Low levels of a power plus a logarithm in two dimensions, bounded by tangent power laws

In the continuum in two dimensions, H = −∇² + V(r) (ħ = 1, mass ½), with V(r) = r + 0.2 ln r. A level (n,ℓ) has n radial nodes and angular momentum ℓ. Bound (0,0), (0,1), (1,0), (1,1), (0,3), (2,0), (1,2), (2,1) and (3,0), with errors relative to each level's kinetic energy.

Bounds are rounded outwards (lower ones down, upper ones up). Errors and gaps come from the printed numbers.

Here V′ = 0.2/r + 1 is positive, and V″ = −0.2/r². If V is a convex function of h(r), each tangent c + a h lies below V and bounds every level from below, by min–max. Concavity gives upper bounds. Any contact radius t is valid. The tables round the best t, and give the tangent's a and c, the level in the potential a h, and the bound that results. Errors are measured from the middle of the node count's intervals, in the last table.

For h = −1/r, rV″ + 2V′ = 0.2/r + 2 is positive, so V is convex in h. Then a = 0.2t + t² and c = 0.2 + 2t + 0.2 ln(t). The Coulomb levels give E ≥ c − 0.25a²/N², with N = n + ℓ + 0.5. This is best where t³V′ = 0.2t² + t³ equals 2N².
level | N | t | a | c | level of a h | lower | error
(0,0) | 0.5 | 0.73 | 0.6789 | 1.5971 | −0.4609 | 1.136 | 91%
(0,1) | 1.5 | 1.59 | 2.846 | 3.473 | −0.900 | 2.57 | 40%
(1,0) | 1.5 | 1.59 | 2.846 | 3.473 | −0.900 | 2.57 | 96%
(1,1) | 2.5 | 2.3 | 5.750 | 4.967 | −1.323 | 3.64 | 66%
(0,3) | 3.5 | 2.8 | 8.400 | 6.006 | −1.440 | 4.56 | 19%
(2,0) | 2.5 | 2.3 | 5.750 | 4.967 | −1.323 | 3.64 | 97%
(1,2) | 3.5 | 2.8 | 8.400 | 6.006 | −1.440 | 4.56 | 51%
(2,1) | 3.5 | 2.8 | 8.400 | 6.006 | −1.440 | 4.56 | 77%
(3,0) | 3.5 | 2.8 | 8.400 | 6.006 | −1.440 | 4.56 | 97%

For h = r², rV″ − V′ = −0.4/r − 1 is negative, so V is concave in h. Then a = 0.1/t² + 0.5/t and c = 0.1(−1 + 5t + 2 ln(t)). The oscillator gives E ≤ c + M√a, with M = 4n + 2ℓ + 2. This is best where t³V′ = 0.2t² + t³ equals 0.5M².
level | M | t | a | c | level of a h | upper | error
(0,0) | 2 | 1.2 | 0.48611 | 0.5365 | 1.3944 | 1.931 | 32%
(0,1) | 4 | 1.94 | 0.2843 | 1.003 | 2.133 | 3.14 | 15%
(1,0) | 6 | 2.6 | 0.2071 | 1.391 | 2.730 | 4.13 | 25%
(1,1) | 8 | 3.1 | 0.1717 | 1.676 | 3.315 | 5.00 | 20%
(0,3) | 8 | 3.1 | 0.1717 | 1.676 | 3.315 | 5.00 | 7.7%
(2,0) | 10 | 3.6 | 0.1466 | 1.956 | 3.829 | 5.79 | 23%
(1,2) | 10 | 3.6 | 0.1466 | 1.956 | 3.829 | 5.79 | 16%
(2,1) | 12 | 4.1 | 0.1279 | 2.232 | 4.292 | 6.53 | 21%
(3,0) | 14 | 4.5 | 0.116049 | 2.45082 | 4.76924 | 7.23 | 23%

For h = ln r, rV″ + V′ = 1 is positive, so V is convex in h. Then a = 0.2 + t and c = t − t ln(t). By scaling, E ≥ c + a[ε − ½ ln a], where ε is a node-count bound for −∇² + ln r.
level | ε | t | a | c | level of a h | lower | error
(0,0) | 0.5265 | 0.96 | 1.160 | 0.9992 | 0.5247 | 1.523 | 31%
(0,1) | 1.3861 | 1.74 | 1.940 | 0.776 | 2.046 | 2.82 | 16%
(1,0) | 1.6612 | 2.1 | 2.300 | 0.542 | 2.863 | 3.40 | 32%
(1,1) | 2.0094 | 2.7 | 2.900 | 0.018 | 4.283 | 4.30 | 24%
(0,3) | 2.1578 | 3 | 3.200 | −0.296 | 5.044 | 4.74 | 8.3%
(2,0) | 2.1771 | 3 | 3.200 | −0.2958 | 5.1057 | 4.80 | 32%
(1,2) | 2.2758 | 3.2 | 3.400 | −0.522 | 5.657 | 5.13 | 20%
(2,1) | 2.3943 | 3.5 | 3.700 | −0.885 | 6.438 | 5.55 | 28%
(3,0) | 2.5154 | 3.8 | 4.000 | −1.273 | 7.289 | 6.01 | 32%

For h = r, V″ = −0.2/r² is negative, so V is concave in h. Then a = 0.2/t + 1 and c = 0.2(ln(t) − 1). By scaling, E ≤ c + ε a^(2/3), where ε is a node-count bound for −∇² + r.
level | ε | t | a | c | level of a h | upper | error
(0,0) | 1.7373 | 1.1 | 1.18182 | −0.1809 | 1.9420 | 1.762 | 5.8%
(0,1) | 2.8721 | 1.85 | 1.1081 | −0.0770 | 3.0755 | 2.999 | 1.6%
(1,0) | 3.6703 | 2.4 | 1.08333 | −0.0249 | 3.8715 | 3.847 | 3.2%
(1,1) | 4.4931 | 2.9 | 1.06897 | 0.0129 | 4.6974 | 4.711 | 1.8%
(0,3) | 4.6582 | 3 | 1.066667 | 0.01972 | 4.86300 | 4.8828 | 0.48%
(2,0) | 5.1698 | 3.4 | 1.05882 | 0.0448 | 5.3706 | 5.416 | 2.3%
(1,2) | 5.263 | 3.4 | 1.05882 | 0.0448 | 5.4674 | 5.513 | 1.2%
(2,1) | 5.8672 | 3.8 | 1.05263 | 0.0670 | 6.0713 | 6.139 | 1.6%
(3,0) | 6.4741 | 4.3 | 1.04651 | 0.09172 | 6.67332 | 6.766 | 1.9%

A validated node count gives the true levels. They are shown with the gap between the best bounds above, the uncertified kinetic energy and mean radius, and the local power 1 + rV″/V′ there:
level | E between | envelope gap | ⟨T⟩ | ⟨r⟩ | power
(0,0) | 1.7242 and 1.7243 | 37% | 0.648 | 1.10 | 0.85
(0,1) | 2.9821 and 2.9822 | 17% | 1.03 | 1.85 | 0.90
(1,0) | 3.8063 and 3.8064 | 35% | 1.29 | 2.38 | 0.92
(1,1) | 4.6825 and 4.6826 | 26% | 1.57 | 2.93 | 0.94
(0,3) | 4.87495 and 4.87496 | 8.8% | 1.62 | 3.04 | 0.94
(2,0) | 5.3745 and 5.3746 | 34% | 1.79 | 3.38 | 0.94
(1,2) | 5.4911 and 5.4912 | 21% | 1.82 | 3.44 | 0.95
(2,1) | 6.1062 and 6.1063 | 29% | 2.02 | 3.85 | 0.95
(3,0) | 6.7239 and 6.7240 | 34% | 2.23 | 4.25 | 0.96

Of the eight steps between these levels in order of energy, the envelopes prove (0,0) < (0,1), (0,1) < (1,0), (1,0) < (1,1), (1,1) < (0,3) and (1,2) < (2,1).